Diamagnetism and the Landau bound combined

(a) A particle in the plane has H = Π² + V, where Π = p − A and ħ = 2m = 1. The field curl A is B = 9r/2, and V = r⁴ + 3r². Enclose its lowest energy E₀ over all angular momenta.
(b) As in (a), with B = 6r.

Bounds are rounded outwards (lower ones down, upper ones up). Gaps and percentages come from the rounded numbers as printed.

(a) As [Π₁, Π₂] = iB, Π² − B is a square. By the diamagnetic inequality also Π² ≥ div W − W² for any radial field W, with div W = W′ + W/r. Mixing them in shares θ and 1 − θ gives H ≥ U = V + θB + (1 − θ)(div W − W²).

θ = 1 has U = r⁴ + 3r² + 9r/2, and so E₀ ≥ 0.

θ = 0 with W = r²/6 + 2r has
  U = r⁴ + 3r² + (−r⁴/36 − 2r³/3 − 4r² + r/2 + 4) = 35r⁴/36 − 2r³/3 − r² + r/2 + 4
  U − 15/4 = 35r⁴/36 − 2r³/3 − r² + r/2 + 1/4 = r(r − 9/10)²(35r/36 + 13/12) + (13/80)(r − 6/5)² + r/80 + 2/125 ≥ 0
so E₀ ≥ 15/4 = 3.75.

θ = 1/4 with W = 13r/5 has
  U = r⁴ + 3r² + (1/4)(9r/2) + (3/4)(26/5 − 169r²/25) = r⁴ − 207r²/100 + 9r/8 + 39/10
  U − 23/6 = r⁴ − 207r²/100 + 9r/8 + 1/15 = r(r − 5/6)²(r + 5/3) + (1/75)(r − 2)² + 113r/5400 + 1/75 ≥ 0
so E₀ ≥ 23/6 > 3.833.

Upper bound. Take A azimuthal, of size 3r²/2. Radial states see the potential 13r⁴/4 + 3r². The state ψ = e^(−ar²/2) has ⟨rⁿ⁺²⟩/⟨rⁿ⟩ = (n + 2)/(2a), and kinetic energy a. So ⟨H⟩ = a + 13/(2a²) + 3/a, which has a minimum near a = 2.77, and a = 3 gives E₀ ≤ 3 + 13/18 + 1 = 85/18 < 4.723.

So 3.833 ≤ E₀ ≤ 4.723, a gap of 27% of ⟨Π²⟩ (3.32). Numerically (uncertified) E₀ ≈ 4.6746. On the same scale the lower bounds 0.000, 3.750 and 3.833 miss it by 141%, 28% and 25%, and the upper by 1.5%.

(b) θ = 1 has U = r⁴ + 3r² + 6r, and so E₀ ≥ 0.

θ = 0 with W = 2r has
  U = r⁴ + 3r² + (4 − 4r²) = r⁴ − r² + 4
  U − 15/4 = r⁴ − r² + 1/4 = (r² − 1/2)² ≥ 0
so E₀ ≥ 15/4 = 3.75.

θ = 1/3 with W = 8r/3 + 1/10 has
  U = r⁴ + 3r² + (1/3)·6r + (2/3)(−64r²/9 − 8r/15 + 1597/300 + 1/(10r)) = r⁴ − 47r²/27 + 74r/45 + 1597/450 + 1/(15r)
  r(U − 41/10) = r⁵ − 47r³/27 + 74r²/45 − 124r/225 + 1/15 = (r − 1/3)²[(r − 1/2)²(r + 5/3) + r/108 + 11/60] + 13r²/405 + 32r/6075 ≥ 0
so E₀ ≥ 41/10 = 4.1.

Upper bound. Take A azimuthal, of size 2r². Radial states see the potential 5r⁴ + 3r². The state ψ = e^(−ar²/2) has ⟨rⁿ⁺²⟩/⟨rⁿ⟩ = (n + 2)/(2a), and kinetic energy a. So ⟨H⟩ = a + 10/a² + 3/a, which has a minimum near a = 3.08, and a = 3 gives E₀ ≤ 3 + 10/9 + 1 = 46/9 < 5.112.

So 4.100 ≤ E₀ ≤ 5.112, a gap of 26% of ⟨Π²⟩ (3.87). Numerically (uncertified) E₀ ≈ 5.0731. On the same scale the lower bounds 0.000, 3.750 and 4.100 miss it by 131%, 34% and 25%, and the upper by 1.0%.